Extinction rate of a population with infection and pair reproduction

Each site of an infinite chain is empty (0) or holds a particle (1). Strings of adjacent sites change as follows:
1 → 0 at rate 1
10 → 11 and 01 → 11 at rate 0.25 each
110 → 111 and 011 → 111 at rate 0.5 each
Bound the gap α above the empty state: the supremum of the rates at which the mean particle number decays exponentially from every finite start.

Bounds are rounded outwards (lower ones down, upper ones up). Percentages come from the printed bounds.

Let [w] count the occurrences of a pattern w, with * for any site, and let a prime denote the expected rate of change. Empty sites can be eliminated, as in [10] = [1] − [11]. Then
[1]′ = −0.5[1] + 0.5[11] − [111]
[11]′ = 0.5[1] − 1.5[11] + 0.5[1*1] − 1.5[111] + 0.5[1*11] + 0.5[11*1] − [1111]
[1*1]′ = 1.5[11] − 2[1*1] − 1.5[111] + 0.5[1**1] − 0.25[1*11] − 0.25[11*1] + 0.5[1**11] − 0.5[1*111] + 0.5[11**1] − 0.5[111*1]
[111]′ = 1.5[11] + 0.5[1*1] − 5[111] + 0.75[1*11] + 0.75[11*1] − 1.5[1111] + [11*11] − [11111]

Lower bounds. These equations need not close. It is enough to find a combination F, at least a multiple of the particle number, with F′ ≤ −γF in every finite configuration; then α ≥ γ.
- F = [1] has F′ = −0.5[1] + 0.5[11] − [111]. On the configurations 1, 11, 101, 111, 1001, 1011, 1101, 1111, −F′/F is 0.50, 0.25, 0.50, 0.50, 0.50, 0.33, 0.33, 0.63. In general −F′ − 0.25F = 0.25[010] + 0.75[111] ≥ 0, so α ≥ 0.25.
- F = 30[1] + 2[11] − [1*1] − 7[111] = 24[1] + 5[01] + [001] + 8[011] has F′ = −14[1] − 0.5[1*1] + 3.5[111] − 0.5[1**1] − 4[1*11] − 4[11*1] + 8.5[1111] − 0.5[1**11] + 0.5[1*111] − 0.5[11**1] − 7[11*11] + 0.5[111*1] + 7[11111]. On the configurations 1, 11, 101, 111, 1001, 1011, 1101, 1111, −F′/F is 0.47, 0.45, 0.48, 0.45, 0.48, 0.52, 0.52, 0.45. In general −F′ − 0.45F = 0.05[1] + 1.4[101] + 0.15[111] + 0.95[1001] + 4.5[1011] + 4.05[1101] + 0.45[01000] + 0.5[10011] + 0.05[11001] + 8[11011] ≥ 0, so α ≥ 0.45.

Upper bounds. Ending the process once its particles span more than 3 sites only speeds the decay. The shapes 1, 11, 101, 111 then have the generator G = [[−1.5,0.5,0,0], [2,−3.5,0,1.5], [2,0,−3,0.5], [0,2,1,−4.5]]. The vector f = (27, 36, 31, 28) has −Gf = (22.5, 30, 25, 23) ≤ 0.834f, so α ≤ 0.834. Widths 2, 4, 6, 9, 12 with f optimized give 1.09, 0.680, 0.540, 0.484, 0.4734 (the last in 4 s).

An F with F′ ≥ −γF likewise gives α ≤ γ. Linear programs over the patterns up to each length, verified in integers, give:
length | α ≥ | α ≤ | seconds
1 | 0.250 | 1.00 | 0.2
2 | 0.250 | 0.720 | 0.2
3 | 0.460 | 0.571 | 0.2
4 | 0.4676 | 0.522 | 0.2
5 | 0.4703 | 0.497 | 0.3
6 | 0.4709 | 0.485 | 0.7
8 | 0.4711 | 0.4751 | 11

So 0.4711 ≤ α ≤ 0.4734, a width of 0.49% of the upper bound. Counts of single sites reach 53% of the upper bound.